The first electron miniband of a CdZnSe/ZnSe superlattice with four layers in 10.5 nm

At zero in-plane momentum, an electron's envelope u(z) has H = −(d/dz) p (d/dz) + V, with p = (38.1/m) meV nm² for a relative mass m. These model layers repeat without end:

layer | material | d (nm) | V (meV) | m
1 | ZnSe | 1 | 250 | 0.16
2 | Cd0.3Zn0.7Se | 5 | 0 | 0.14
3 | ZnSe | 0.5 | 250 | 0.16
4 | Cd0.3Zn0.7Se | 4 | 0 | 0.14

Enclose miniband 1 for all Bloch vectors, in meV.

All bounds are rounded outwards (lower ones down, upper ones up). Widths, gaps and percentages come from the printed bounds.

A free (Neumann) cut lets u jump, so it can only lower the levels. A hard (Dirichlet) one forces u = 0, and can only raise them. Neither leaves any dependence on the Bloch vector. Cutting all four interfaces leaves boxes with levels V + p(jπ/d)², from j = 0 if free and j = 1 if hard. Here p ≈ 238.13, 272.14, 238.13, 272.14 and pπ²/d² ≈ 2350, 107.4, 9401, 167.9. Rounded outwards, the free levels start 0, 0 and the hard ones 108, 168.

Cutting through the middles of layers 1 and 3 leaves two wells.

between layers | lowest free levels ≥ | lowest hard levels ≤
1 and 3 | 24.5, 137.6 | 79.8, 319.4
3 and 1 | 31.3 | 116.4

Sorted, these put miniband 1 in [24.5, 79.8] and miniband 2 above 31.3, which doesn't separate them.

Each level is certified by a count. A layer's solution with end values u and w gives ⟨H − E⟩ = a(u² + w²) − 2buw, where q = √(|E − V|/p), a = pq cot qd and b = pq/sin qd (hyperbolic if E < V). Adding these forms gives an exact Schur complement, a cyclic matrix in which neighbouring interfaces couple by −b (the last by +b if u is antiperiodic). So the levels below E number Σ ⌊qd/π⌋, over layers with E > V, plus that matrix's negative pivots (Wittrick–Williams).

By Floquet theory the bottom of miniband 1 is the first periodic level. At E = 27.3, with p and q unrounded in the later columns:

layer | E − V | q | qd | a | b
1 | −222.7 | 0.9671 | 0.967 | 308.11 | 204.69
2 | 27.3 | 0.3167 | 1.584 | −1.11 | 86.20
3 | −222.7 | 0.9671 | 0.484 | 512.80 | 458.19
4 | 27.3 | 0.3167 | 1.267 | 27.03 | 90.33

From the interface before layer 1, the diagonal is 335.14, 307.00, 511.69, 539.83 and the corner entry −90.33. These rounded entries have pivots 335, 182, 471, 0.59, of the same signs as the exact ones, so the count is 0 + 0 = 0 and the bottom is above 27.3.

The top of miniband 1 is the first antiperiodic level. At E = 42.1:

layer | E − V | q | qd | a | b
1 | −207.9 | 0.9344 | 0.934 | 303.700 | 206.706
2 | 42.1 | 0.3933 | 1.967 | −44.725 | 116.006
3 | −207.9 | 0.9344 | 0.467 | 510.406 | 459.356
4 | 42.1 | 0.3933 | 1.573 | −0.265 | 107.039

From the interface before layer 1, the diagonal is 303.435, 258.975, 465.681, 510.141 and the corner entry 107.039. These rounded entries have pivots 303, 118, 352, −0.041, of the same signs as the exact ones, so the count is 0 + 1 = 1 and the top is below 42.1.

Bisecting on the same count gives the levels for each choice of cut:

cut at | bottom ≥ | top ≤ | excess over the last row's width | time
every interface | 0 | 108 | 632% | –
every barrier | 24.5 | 79.8 | 275% | 77 ms
middle of layer 1 only | 27.23 | 42.63 | 4.3% | 35 ms on average
middle of layer 2 only | 26.3 | 55.2 | 96% | –
middle of layer 3 only | 26.7 | 55.3 | 94% | –
middle of layer 4 only | 26.2 | 45.3 | 29% | –
no cut | 27.34 | 42.10 | – | 22 ms

The free cut in layer 3 loses about 0.64 at the bottom. Adding γu² just after it and subtracting γu² just before it changes nothing in the uncut crystal, but makes the bound 27.20 at γ = −7, 27.34 at γ = −14 and 26.70 at γ = −28 meV nm. These γ are chosen from the uncut crystal's edge state, as about half, once and twice its p(du/dz)/u ≈ −14.0 there.

With no cut, the bottom is also at most 27.35 and the top at least 42.09, so the width lies in [14.74, 14.76]. Miniband 2 starts in [59.27, 59.28], so the gap above lies in [17.17, 17.19].